Heat-bath dynamics of sequences of 3 letters with forbidden neighbours

Each site of an infinite chain holds one of a, b, c. There may be no string bb or cc. A configuration's weight has a factor 2 for each b. At rate 1 each site is redrawn given all the others. Bound the generator's gap Δ in equilibrium.

All bounds are rounded outwards (lower ones down, upper ones up). The percentage width comes from the printed bounds, as does the percentage after “at least”, which is rounded down.

Minus the generator is H = Σhᵢ, with projectors hᵢ = 1 − (conditional average over site i). In each context, with a dot for that site, the odds of a:b:c are
1:2:1 in a·a
1:0:1 in a·b b·a b·b
1:2:0 in a·c c·a c·c
Elsewhere its value is forced.
The moves connect all fillings of 2 or more sites, so only constants are invariant.

Path coupling gives Δ ≥ κ if a one-site difference between two copies always heals faster, by κ, than it spreads. The same update rule extends to forbidden configurations, so the copies may pass through those. The difference heals at rate 1, and spreads at the total variation by which it shifts a neighbour's law. When the site beyond is a, b, c, that is:
difference | either side | worst total
a/b | 1/2, 0, 2/3 | 4/3
a/c | 1/4, 1/2, 0 | 1
b/c | 2/3, 1/2, 2/3 | 4/3
So κ = 1 − 4/3 = −1/3, which fails.

On 2 free sites (in parentheses) between fixed ones, the slowest blocks of H are
a(aa,ab,ac,ba,bc,ca,cb)a: [[18,−6,−3,−6,0,−3,0], [−3,12,−3,0,0,0,−6], [−3,−6,17,0,−8,0,0], [−3,0,0,12,−6,−3,0], [0,0,−4,−6,10,0,0], [−3,0,0,−6,0,17,−8], [0,−6,0,0,0,−4,10]]/12, characteristic polynomial x(x − 2)²(12x² − 15x + 4)(12x² − 33x + 22), eigenvalues 0, (15 − √33)/24, (15 + √33)/24, (33 − √33)/24, (33 + √33)/24, …
a(aa,ab,ba,ca,cb)c (and 1 more with this spectrum): [[17,−8,−6,−3,0], [−4,10,0,0,−6], [−3,0,6,−3,0], [−3,0,−6,17,−8], [0,−6,0,−4,10]]/12, characteristic polynomial x(x − 1)(x − 2)(3x² − 6x + 2), eigenvalues 0, (3 − √3)/3, 1, (3 + √3)/3, 2
b(aa,ac,ca)b: [[2,−1,−1], [−1,1,0], [−1,0,1]]/2, eigenvalues 0, 1/2, 3/2
c(aa,ab,ba)c: [[4,−2,−2], [−1,1,0], [−1,0,1]]/3, eigenvalues 0, 1/3, 5/3

A short certificate, checked exactly, is M = 0.5{h₁,h₂} + 0.5{h₂,h₃} + {h₁,h₃} + ΣᵢΣ_P aᵢ(P) Pᵢ ≥ 0, where h = ΣP, with one projector P for each context:
context | a₁, a₂, a₃ | 1 − Σa
a·a | 0.27, 0.36, 0.27 | 0.1
a·b | 0, 0.55, 0.35 | 0.1
a·c | 0.05, 0.55, 0.3 | 0.1
b·a | 0.3, 0.6, 0 | 0.1
b·b | 0.05, 0.8, 0.05 | 0.1
c·a | 0.3, 0.56, 0.04 | 0.1
c·c | 0.15, 0.63, 0.12 | 0.1
The anticommutators have total weight 1 at each distance up to 2, as in H², and farther terms commute and have products ≥ 0. So the translates of M add up to at most H² − 0.1H, and Δ ≥ 0.1.

The transfer matrix on a, b, c is [[1,2,1], [1,0,1], [1,2,0]]. From x³ − x² − 5x − 2 = 0 its top eigenvalue is 2.935, with left vector (1, 1.190, 0.7459) and right (1, 0.5948, 0.7459). Unrounded, these give P(aa) = 0.150, P(ab) = 0.179, P(ac) = 0.112, P(ba) = 0.179, P(bc) = 0.134, P(ca) = 0.112, P(cb) = 0.134.

Upper bounds. A test function Σₓe^(ikx)uₓ gives Δ ≤ f/S, its Dirichlet form over its variance, per site. Below, [w] is 1 where the string w occurs and 0 elsewhere. For u = [b] − [c] at k = π, f sums probability × rate × |change|² over one direction of each move that contributes: a(b→a)a 0.1025 × 1/4 × 1; a(b→a)c 0.07647 × 1/3 × 1; a(c→a)a 0.05126 × 1/4 × 1; a(c→a)b 0.06098 × 1/2 × 1; a(c→b)a 0.05126 × 1/2 × 4; b(c→a) 0.1335 × 1/2 × 1; c(b→a) 0.1335 × 1/3 × 1. S is the Fourier sum of the covariances at all distances, and both come from unrounded values. The best few distinct bounds from each length of string, with k the best multiple of π/2 or π/3 for each u:
u | mean | covariance at distance 0, 1, … | k | S | f | Δ ≤
[b] | 0.313 | 0.215, −0.0977, 0.0474 | π | 0.599 | 0.121 | 0.203
[c] | 0.246 | 0.185, −0.0604, 0.0252 | π | 0.4033 | 0.1357 | 0.337
[a] − [b] | 0.129 | 0.738, −0.224, 0.0895 | π | 1.528 | 0.5182 | 0.340
[b] − [c] | 0.0668 | 0.554, −0.271, 0.135 | π | 1.639 | 0.3082 | 0.189
[ab] | 0.179 | 0.147, −0.0320, 0.00951 | π | 0.2443 | 0.1435 | 0.588
[bc] | 0.134 | 0.116, −0.0178, 0.0132 | π | 0.207 | 0.111 | 0.537
[bab] | 0.0725 | 0.0673, −0.00526, 0.0116 | π | 0.1217 | 0.1153 | 0.948
[bcb] | 0.0725 | 0.0673, −0.00526, 0.0116 | π | 0.1217 | 0.09585 | 0.788
Optimizing u on 2, 3, 4, 5, 6 sites (4, 10, 24, 58, 140 parameters, 0.1 s) gives Δ ≤ 0.177, 0.16332, 0.16301, 0.16298, 0.16297 at k = π.

Lower bounds. Let εₘ be the least nonzero level of m consecutive terms with the worst fixed boundary. Terms more than 1 apart commute, so their products are ≥ 0, and ‖h‖ ≤ 1. Squaring the block and adding its translates, as Knabe did, then gives Δ ≥ (mεₘ − 1)/(m − 1). Gosset and Mozgunov's weights j(m + 1 − j) on the terms give (28/27)(ε₆ − 3/28) at m = 6. More flexibly, a semidefinite program makes Σᵢⱼhᵢhⱼ/(m − |i − j|) − γΣhᵢ/m + Y⊗1 − 1⊗Y ≥ 0 on the block, where Y acts on the excited states of m − 1 terms, within each class of strings that they connect. Over all translates Y cancels and only distant products are missing, so H² ≥ γH and Δ ≥ γ.
m | largest matrix | εₘ ≥ | that boundary | Knabe | Gosset–Mozgunov | unknowns in Y | γ | seconds
2 | 7 | 1/3 | c…c | none | none | 9 | fails (≈ −0.24) | 0.03
3 | 17 | 0.2884 | a…a | none | none | 79 | 0.118 | 0.07
4 | 41 | 0.2467 | a…a | none | 0.0555 | 528 | 0.1605 | 0.2
5 | 99 | 0.2236 | a…a | 0.0295 | 0.0883 | 3244 | 0.16262 | 9
6 | 239 | 0.2092 | a…a | 0.0510 | 0.105 | – | not run | 0.1

What mattered at m = 4. Each version of that inequality is limited by a worst block state (uncertified), whose products at distance 0, 1, … add up to about the best γ, in units of its energy. With Y = 0 it has 16, 34, 34, 16% of its energy on successive terms, whereas Y forces equal shares.
version | % of its energy in the leading contexts | products by distance | γ
Y = 0 | a·a: 56, a·c: 13, c·a: 13, c·c: 7, the rest: 11 | 1.0000, −1.0412, 0.0644, 0.0005 | 0.0236
no products beyond distance 1 | a·a: 52, a·c: 16, c·a: 16, c·c: 9, the rest: 7 | 1.000, −1.008 | none
full | a·a: 53, a·c: 14, c·a: 14, c·c: 8, the rest: 11 | 1.000, −0.893, 0.053, 0.001 | 0.1605

So 0.16262 ≤ Δ ≤ 0.16297, a width of 0.21% of the upper bound. The level ε₆ exceeds Δ by at least 28%.